Symmetry sectors of the t–J model on a triangle with a tail

The bonds ⟨ij⟩ are 1–2, 1–3, 2–3, 3–4. N electrons, at most one to a site, hop with amplitude −t and interact by Σ J(Sᵢ·Sⱼ − nᵢnⱼ/4). Enclose the lowest eigenvalue E₀, and find its symmetry, for
  (a) N = 2; t = −1 on 1–2, −2 on 3–4 and 1 elsewhere; J = 4 on 1–2, 3–4 and 1 elsewhere
  (b) N = 2; t = 1; J = 4
  (c) N = 2; t = 2 on 1–2 and −1 elsewhere; J = 1

Bounds are rounded outwards (lower ones down, upper ones up), and the distance from E₀ to the levels of any other sector is rounded down.

(a) Label an empty site 0, and order the creation operators by site, ↑ before ↓. A symmetry relabels them, and reordering gives a sign. Take Sᶻ = 0, which every multiplet has. Split the 12 states by their signs under the site swap (1 2) and ↑ ↔ ↓. In a sector, the amplitudes of a few configurations fix the rest, and each row below gives Hψ at one of them.

Sector (+ +), on ↑0↓0, ↑00↓, 00↑↓: [[1, 2, 0], [2, 1, −1], [0, −2, 0]]. Each diagonal entry, less the sizes of the rest of its row, gives the start of a Gershgorin disc: −1, −2, −2. So no level is below −2.

Sector (+ −), on ↑↓00, ↑0↓0, ↑00↓, 00↑↓: [[−4, −2, 0, 0], [−1, 0, 2, 0], [0, 2, 1, −1], [0, 0, −2, −4]]. Its characteristic polynomial is x⁴ + 7x³ − 62x − 52. At x = −4.65 − u, it is u⁴ + 11.6u³ + 32.085u² + 10.106u + 0.0201…, which has no zero for u ≥ 0, and at x = −4.64 it has the other sign, about −0.078. So the lowest root lies between −4.65 and −4.64.

Sector (− +), on ↑↓00, ↑0↓0, ↑00↓: [[0, −2, 0], [−1, −1, 2], [0, 2, −1]]. Gershgorin's discs start at −2, −4, −3. So no level is below −4.

Sector (− −), on ↑0↓0, ↑00↓: [[−2, 2], [2, −1]]. Gershgorin's discs start at −4, −3. So no level is below −4.

So −4.65 ≤ E₀ ≤ −4.64, in sector (+ −). Every level of the other sectors is at least 0.64 higher. Under ↑ ↔ ↓, total spin S has the sign (−1)^(N/2 − S), and only S = 0 and 1 occur. The spin is 0.

(b) Split the 12 states by their signs under the site swap (1 2) and ↑ ↔ ↓.

Sector (+ +), on ↑0↓0, ↑00↓, 00↑↓: [[−1, −1, 0], [−1, −1, −1], [0, −2, 0]]. Gershgorin's discs start at −2, −3, −2. So no level is below −3.

Sector (+ −), on ↑↓00, ↑0↓0, ↑00↓, 00↑↓: [[−4, −2, 0, 0], [−1, −5, −1, 0], [0, −1, −1, −1], [0, 0, −2, −4]]. Its polynomial is x⁴ + 14x³ + 64x² + 100x + 20. At x = −6.17 − u, it is u⁴ + 10.68u³ + 33.2734u² + 30.40…u + 0.259…, and at x = −6.16 it is about −0.042. So the lowest root lies between −6.17 and −6.16.

Sector (− +), on ↑↓00, ↑0↓0, ↑00↓: [[0, −2, 0], [−1, 1, −1], [0, −1, 1]]. Gershgorin's discs start at −2, −1, 0. So no level is below −2.

Sector (− −), on ↑0↓0, ↑00↓: [[−3, −1], [−1, 1]]. Gershgorin's discs start at −4, 0. So no level is below −4.

So −6.17 ≤ E₀ ≤ −6.16, in sector (+ −). Every level of the other sectors is at least 2.16 higher. The spin is 0.

(c) Split the 12 states by their signs under the site swap (1 2) and ↑ ↔ ↓.

Sector (+ +), on ↑0↓0, ↑00↓, 00↑↓: [[−2, 1, 0], [1, −2, 1], [0, 2, 0]]. Gershgorin's discs start at −3, −4, −2. So no level is below −4.

Sector (+ −), on ↑↓00, ↑0↓0, ↑00↓, 00↑↓: [[−1, 2, 0, 0], [1, −3, 1, 0], [0, 1, −2, 1], [0, 0, 2, −1]]. Its polynomial is x⁴ + 7x³ + 12x² + x − 1 = (x² + 4x − 1)(x² + 3x + 1). The factor x² + 4x − 1 first vanishes at −2 − √5 ≈ −4.24 and x² + 3x + 1 first vanishes at −3/2 − √5/2 ≈ −2.62. The lowest root is −2 − √5 ≈ −4.2361.

Sector (− +), on ↑↓00, ↑0↓0, ↑00↓: [[0, 2, 0], [1, 2, 1], [0, 1, 2]]. Gershgorin's discs start at −2, 0, 1. So no level is below −2.

Sector (− −), on ↑0↓0, ↑00↓: [[1, 1], [1, 2]]. Gershgorin's discs start at 0, 1. So no level is below 0.

So E₀ = −2 − √5 ≈ −4.2361, in sector (+ −). Every level of the other sectors is at least 0.23 higher. The spin is 0.